Two-electron density-matrix bounds for thionyl chloride (SOCl₂), (6e, 6o)

The model geometry is Cs, with these bond lengths in Å: each S–Cl 2.12; S–O 1.45. Angles: Cl1–S–Cl2 97°, Cl1–S–O 108°. H is the Coulomb Hamiltonian of 6 electrons in the 6 natural orbitals of a ¹A′ CASSCF/cc-pVDZ solution, with 26 inner orbitals (16 a′, 10 a″) kept full. This finite model is defined by its integrals in double precision, and its lower bounds say nothing about the continuum.

Orbitals (Cs labels; main atomic weights; outer means beyond the valence shells):
1 (a′): σ(S–O); O 2p 66%, S 3p 29%
2 (a′): on O; O 2p 83%
3 (a″): π(S–O); O 2p 82%, S 3p 9%
4 (a″): mixed; S 3p 37%, Cl 3p 14%, non-valence 33%
5 (a′): partly outer
6 (a′): σ*(S–O); S 3p 41%, O 2p 22%, non-valence 19%

The determinant Φ with occupations |222000⟩ lies at −1391.3138 hartree. E is H's lowest singlet eigenvalue, in millihartree (mEh) from there, and −E will be called the correlation energy. How closely does each positivity condition bound E, and what does it forbid?

Energy bounds are rounded outwards (lower ones down, upper ones up). The gaps and percentages that follow come from the printed numbers, and are rounded down where marked ≥.

⟨H⟩ is linear in the one- and two-electron density matrices (the moments), so its minimum under conditions that every state obeys is a lower bound, here certified in interval arithmetic. The minimizing moments are called the optimum. With annihilators a, occupations n = a†a and their total N, ⟨B†B⟩ ≥ 0 for any linear combination B of monomials aa (D), a†a† (Q) or a†a (G). For aaa (T1) or a†aa (T2), the three-electron terms cancel in ⟨B†B + BB†⟩ ≥ 0. The moments are spin-invariant, and obey the sum rules ⟨X(N − 6)⟩ = ⟨XS_z⟩ = 0 for X = 1 or a†a. So the 6 electrons form 6 singlet and 9 triplet pairs, as do the 6 holes. The 204 distinct moments fill blocks of these sizes.
operators | A′ | A″
D, Q, spin 0 | 13 | 8
D, Q, spin 1 | 7 | 8
G, spin 0 | 20 | 16
G, spin 1 | 20 | 16
T1, spin 1/2 | 36 | 34
T1, spin 3/2 | 8 | 12
T2, spin 1/2 | 112 | 104
T2, spin 3/2 | 44 | 46

H couples Φ by V = 253 mEh to a function with occupations |211110⟩ that lies Δ = 1697 above it, so those two alone reach about Δ/2 − √(V² + Δ²/4) = −37. Full CI (95 ¹A′ functions) gives a state Ψ with the leading weights |222000⟩ 0.951, |211110⟩ 0.011, |121101⟩ 0.0086, |220200⟩ 0.0077, |112011⟩ 0.0075, |202020⟩ 0.0066 and occupations 1.972, 1.965, 1.962, 0.038, 0.034, 0.029. Ψ proves E ≤ −116.497 and is numerically exact, so a lower bound's gap to that is its own slack. Among cheaper upper bounds, CISD (31 functions) gives −109.7, CISDT (64 functions) gives −110.4 and CISDTQ (89 functions) gives −116.331.

In the ladder, Pauli caps each spin orbital at one electron. An eigenvalue is the least value of a condition's mean square over B with coefficients of norm 1, and the last column has those below −10⁻⁵ of the next two conditions, at each optimum.
conditions | E ≥ | gap | gap over −E | seconds | eigenvalues
D | −1177 | 1060.503 | 910% | 0.04 | Q −1.7, G −5.2
D+Pauli | −949 | 832.503 | 715% | 0.03 | Q −1.0, G −2.0
DQ | −743 | 626.503 | 538% | 0.05 | G −1.2, T1 −0.25
DG | −123.13 | 6.633 | 5.7% | 0.09 | Q −0.022, T1 −0.015
DQG | −119.38 | 2.883 | 2.5% | 0.1 | T1 −0.0030, T2 −0.0040
DQG+T1 | −118.86 | 2.363 | 2.0% | 0.2 | T2 −0.0010
DQG+T2 | −116.986 | 0.489 | 0.42% | 0.7 | –
DQG+T1+T2 | −116.986 | 0.489 | 0.42% | 0.8 | –

D alone lets orbital 3 [π(S–O)] hold 2.57 electrons, and Pauli closes 21% of the D gap.

The D+Pauli optimum violates Q, for example on orbitals 1 [σ(S–O)] and 3 [π(S–O)]. Take B₁ = a†₁↑a†₁↓ and B₂ = a†₃↑a†₃↓.
rounded mean of | Ψ | D+Pauli
B₁†B₁ = (1−n₁↑)(1−n₁↓) = 1 − n₁↑ − n₁↓ + n₁↑n₁↓ | 0.005 | 0.264
B₂†B₂ = (1−n₃↑)(1−n₃↓) = 1 − n₃↑ − n₃↓ + n₃↑n₃↓ | 0.009 | −0.031
B₁†B₂ = a₁↓a₁↑a†₃↑a†₃↓ = a†₃↑a†₃↓a₁↓a₁↑ | 0.002 | −1.063
The last column's −0.031 for B₂ is already impossible, and the cross term makes it worse. For B = B₁ + B₂, ⟨B†B⟩ = 0.264 − 0.031 − 2×1.063 = −1.893, against 0.018 in Ψ. In all, Q closes 25% of the D+Pauli gap. Imposing this 2×2 block alone gives E ≥ −938, or 5.3% of the gain from Q. All of Q on these 2 orbitals gives E ≥ −937, or 5.8% of that gain.

The DQ optimum violates G, for example on orbitals 1 [σ(S–O)], 2 [on O], 5 [partly outer] and 6 [σ*(S–O)]. Take B₁ = a†₆↓a₁↓, B₂ = a†₅↑a₂↑ and B₃ = a†₁↑a₆↑.
rounded mean of | Ψ | DQ
B₁†B₁ = n₁↓(1−n₆↓) = n₁↓ − n₁↓n₆↓ | 0.985 | 0.882
B₂†B₂ = n₂↑(1−n₅↑) = n₂↑ − n₂↑n₅↑ | 0.982 | 0.881
B₃†B₃ = (1−n₁↑)n₆↑ = n₆↑ − n₁↑n₆↑ | 0.013 | 0.118
B₁†B₂ = a†₁↓a₆↓a†₅↑a₂↑ = −a†₁↓a†₅↑a₆↓a₂↑ | 0.010 | 0.000
B₁†B₃ = a†₁↓a₆↓a†₁↑a₆↑ = a†₁↑a†₁↓a₆↓a₆↑ | −0.070 | −0.321
B₂†B₃ = a†₂↑a₅↑a†₁↑a₆↑ = −a†₁↑a†₂↑a₆↑a₅↑ | −0.037 | −0.322
For B = B₁ + B₂ + 3B₃, the last column gives ⟨B†B⟩ = 0.882 + 0.881 + 9×0.118 + 2×0.000 − 6×0.321 − 6×0.322 = −1.033, against 1.462 in Ψ. In all, G closes 99.5% of the DQ gap. Imposing this 3×3 block alone gives E ≥ −708, or 5.6% of the gain from G. All of G on these 4 orbitals gives E ≥ −492, or 40% of that gain.

The DG optimum violates Q, for example on orbitals 1 [σ(S–O)] and 6 [σ*(S–O)]. Take B₁ = a†₆↑a†₆↓ and B₂ = a†₁↑a†₁↓.
rounded mean of | Ψ | DG
B₁†B₁ = (1−n₆↑)(1−n₆↓) = 1 − n₆↑ − n₆↓ + n₆↑n₆↓ | 0.977 | 0.978
B₂†B₂ = (1−n₁↑)(1−n₁↓) = 1 − n₁↑ − n₁↓ + n₁↑n₁↓ | 0.005 | 0.004
B₁†B₂ = a₆↓a₆↑a†₁↑a†₁↓ = a†₁↑a†₁↓a₆↓a₆↑ | −0.070 | −0.083
For B = B₁ + 9B₂, the last column gives ⟨B†B⟩ = 0.978 + 81×0.004 − 18×0.083 = −0.192, against 0.122 in Ψ. In all, Q closes 57% of the DG gap. Imposing this 2×2 block alone gives E ≥ −122.86, or 7.2% of the gain from Q. All of Q on these 2 orbitals gives E ≥ −122.85, or 7.5% of that gain.

The DQG optimum violates T1, for example on orbitals 1 [σ(S–O)], 2 [on O], 5 [partly outer] and 6 [σ*(S–O)]. Take B₁ = a₆↓a₂↑a₁↑ and B₂ = a₅↑a₂↓a₂↑ (braces are anticommutators).
rounded mean of | Ψ | DQG
{B₁†, B₁} = n₁↑n₂↑n₆↓ + (1−n₁↑)(1−n₂↑)(1−n₆↓) = 1 − n₁↑ − n₂↑ − n₆↓ + n₁↑n₂↑ + n₁↑n₆↓ + n₂↑n₆↓ | 0.0071 | 0.0070
{B₂†, B₂} = n₂↑n₂↓n₅↑ + (1−n₂↑)(1−n₂↓)(1−n₅↑) | 0.0006 | −0.0001
{B₁†, B₂} = −[n₂↑ + (1−n₂↑)]a†₁↑a†₆↓a₅↑a₂↓ = −a†₁↑a†₆↓a₅↑a₂↓ | −0.0009 | −0.0027
The last column's −0.0001 for B₂ is already impossible, and the cross term makes it worse. For B = B₁ + 2B₂, ⟨B†B + BB†⟩ = 0.0070 − 4×0.0001 − 4×0.0027 = −0.0042, against 0.0059 in Ψ. In all, T1 closes 18% of the DQG gap. Imposing this 2×2 block alone gives E ≥ −119.35, or 5.8% of the gain from T1. All of T1 on these 4 orbitals gives E ≥ −119.19, or 37% of that gain.

The DQG optimum violates T2, for example on orbitals 1 [σ(S–O)], 2 [on O], 5 [partly outer] and 6 [σ*(S–O)]. Take B₁ = a†₆↓a₆↑a₂↓ and B₂ = a†₅↑a₆↑a₁↑.
rounded mean of | Ψ | DQG
{B₁†, B₁} = n₂↓n₆↑(1−n₆↓) + (1−n₂↓)(1−n₆↑)n₆↓ = n₆↓ + n₂↓n₆↑ − n₂↓n₆↓ − n₆↑n₆↓ | 0.0076 | 0.0071
{B₂†, B₂} = n₁↑(1−n₅↑)n₆↑ + (1−n₁↑)n₅↑(1−n₆↑) | 0.0013 | 0.0003
{B₁†, B₂} = −[n₆↑ + (1−n₆↑)]a†₂↓a†₅↑a₆↓a₁↑ = −a†₂↓a†₅↑a₆↓a₁↑ | −0.0009 | −0.0027
In the last column the cross term's size exceeds the Cauchy–Schwarz limit √(0.0071×0.0003) = 0.0015. For B = B₁ + 2B₂, ⟨B†B + BB†⟩ = 0.0071 + 4×0.0003 − 4×0.0027 = −0.0025, against 0.0092 in Ψ. In all, T2 closes 83% of the DQG gap. Imposing this 2×2 block alone gains next to nothing. All of T2 on these 4 orbitals gives E ≥ −119.16, or 9.2% of the gain from T2.

T2 closes 79% of the DQG+T1 gap. Its eigenvalue −0.0010 at that optimum belongs to B = 0.47 n₅↑a₂↑ − 0.26 a†₄↑a₅↑a₃↑ + 0.25 n₅↓a₂↑ + 0.22 a†₅↓a₅↑a₂↓ − 0.22 n₆↑a₁↑ + …

The optima's moments, here and above, are uncertified. In this selection, n with no arrow counts both spins, and S is an orbital's spin.
rounded mean of | Ψ | DQG+T1+T2 | DQG+T1 | DQG | DQ
n₁ | 1.972 | 1.972 | 1.970 | 1.970 | 1.764
n₂ | 1.965 | 1.965 | 1.963 | 1.963 | 1.762
n₃ | 1.962 | 1.962 | 1.960 | 1.960 | 1.763
n₄ | 0.038 | 0.038 | 0.040 | 0.040 | 0.237
n₅ | 0.034 | 0.035 | 0.036 | 0.037 | 0.238
n₆ | 0.029 | 0.029 | 0.030 | 0.030 | 0.236
a†₄↑a†₄↓a₃↓a₃↑ | −0.089 | −0.090 | −0.091 | −0.092 | −0.320
a†₅↑a†₅↓a₂↓a₂↑ | −0.083 | −0.084 | −0.085 | −0.086 | −0.317
a†₆↑a†₆↓a₁↓a₁↑ | −0.070 | −0.071 | −0.073 | −0.074 | −0.321
S₃·S₄ | −0.014 | −0.013 | −0.015 | −0.014 | −0.004
S₂·S₅ | −0.013 | −0.013 | −0.014 | −0.013 | −0.004

So −116.986 ≤ E ≤ −116.497. CISD provably holds at least 109.7/119.38 ≥ 91.8% of the correlation energy by DQG, and 109.7/116.986 ≥ 93.7% by DQG+T1+T2.